Ten bosons on Haldane's sphere at 2l = 12 with V₀ and V₂ repulsion

N = 10 bosons share the 13 orbitals of one Landau level on a sphere, a finite shell with l = 6. That is the value 2l = (3/2) N − 3 of Jain's ν = 2/3 state. With n_m the number of pairs of angular momentum 2l − m (m even), and Haldane's pseudopotentials V_m as coefficients,
H = n₀ + 0.1 n₂.
Bound the ground-state energy E.

Bounds are rounded outwards (lower ones down, upper ones up), and the certificate's constant down. Gaps come from the printed numbers, and the shares of the excess are rounded to sum to 100%.

The 7 numbers n_m ≥ 0 sum to 45. Spread evenly over the pair states they give 13.40, the mean energy of all 646,646 states. The occupations 2000050000030 of the L_z orbitals give E ≤ 8.01. An unrestricted condensate (50 ms) gives E ≤ 9.46. The best vector in 16,660 occupation states (0.5 s) gives E ≤ 4.78. Gaps to the best upper bound are given as shares of the 8.62 gained below that mean.

Minimizing ⟨H⟩ over mean n_m, under conditions that every state obeys, bounds E from below. The rank-k density multipole has the square G_k = 10 + 2 Σ R_k(m) n_m ≥ 0, where the 6j symbol in R_k(m) = 13(−1)^m{6 6 12−m; 6 6 k} makes it a polynomial in x = (12 − m)(13 − m)/84 − 1: R₁ = x, R₂ = (84 x² + x − 28)/55.
With G₁ alone, the minimum 0.31 has n₂ = 60/19 and n₄ = 795/19, where R₁ ≈ 0.310, −0.143 and G₁ = 0. Dually, with rounded multipliers, every V_m ≥ 0.0315 + 0.2211 R₁, and Σ R_k n_m ≥ −5, so E ≥ 45·0.0315 − 5·0.2211 ≥ 0.31.
With G₁ and G₂ alone, the minimum 2.11 has n₂ ≈ 21.10, n₄ ≈ 14.43 and n₁₂ = 625/66, where R₂ ≈ −0.357, −0.481, 1.000 and G₁ = G₂ = 0. Dually, again with rounded multipliers, every V_m ≥ 0.0803 + 0.1909 R₁ + 0.1105 R₂, so E ≥ 45·0.0803 − 5·0.3014 ≥ 2.10.
With G₁, …, G₃ alone, the minimum 3.30 has n₀ ≈ 0.930, n₂ ≈ 23.72, n₆ ≈ 9.02 and n₈ = 385/34, where R₃ ≈ 0.393, −0.429, 0.455, 0.062 and G₁ = G₂ = G₃ = 0.
With G₁, …, G₄ alone, the minimum 3.42 has n₀ ≈ 1.12, n₂ ≈ 23.04, n₆ ≈ 11.97, n₈ = 126/17 and n₁₂ = 19/13, where R₄ ≈ 0.208, −0.034, −0.267, −0.367, 1.000 and G₁ = G₂ = G₃ = G₄ = 0.
Each row gives the bound, and the multipole that its minimum violates most, both from unrounded n_m.
conditions | E ≥ | gap | worst multipole | time
G_k, k ≤ 1 | 0.31 | 52% | G₂ = −32 | <1 ms
G_k, k ≤ 2 | 2.11 | 31% | G₃ = −22 | <1 ms
G_k, k ≤ 3 | 3.30 | 17% | G₄ = −4.3 | <1 ms
G_k, k ≤ 4 | 3.42 | 16% | all ≥ 0 | <1 ms

A rounded certificate for the full linear program subtracts
0.239 G₁ + 0.221 G₂ + 0.115 G₃ + 0.028 G₄
from H, leaving the constant −6.0300 and pair energies ≥ 0.2097. So E ≥ 45·0.2097 − 6.0300 ≥ 3.40. The best trial state's excess of 1.38 over that sits, by unrounded values, in G₃ (47%), G₂ (29%), G₄ (19%) and n₄ (4%), with the other 1% in smaller terms. The unrounded certificate, which isn't printed, proves the stronger 3.42.

In all, 3.42 ≤ E ≤ 4.78, with the lower bound from the unrounded certificate.

The mean n_m at each optimum, and the structure factor from all the unrounded n_m (uncertified):
m | x | spread evenly | linear program | best trial
0 | 0.86 | 12.36 | 1.12 | 3.07
2 | 0.31 | 10.38 | 23.04 | 17.02
4 | −0.14 | 8.41 | 0 | 6.40
6 | −0.50 | 6.43 | 11.97 | 10.38
8 | −0.76 | 4.45 | 7.41 | 4.79
10 | −0.93 | 2.47 | 0 | 2.48
12 | −1.00 | 0.49 | 1.46 | 0.84
G_k/10 for k = 1, …, 12, linear program: 0, 0, 0, 0, 2.51, 3.67, 1.70, 1.59, 0.76, 2.26, 1.92, 1.68.
Best trial: 0.00, 0.18, 0.56, 0.90, 1.81, 2.60, 1.83, 1.48, 1.61, 1.99, 1.76, 1.75.

With the same H and other fluxes:
2l | E ≥ | E ≤
10 | 5.26 | 6.71
11 | 4.25 | 5.81
12 | 3.42 | 4.78
13 | 2.72 | 4.30
The cusp E(11) + E(13) − 2E(12) lies between −2.59 and 3.27, which leaves its sign open.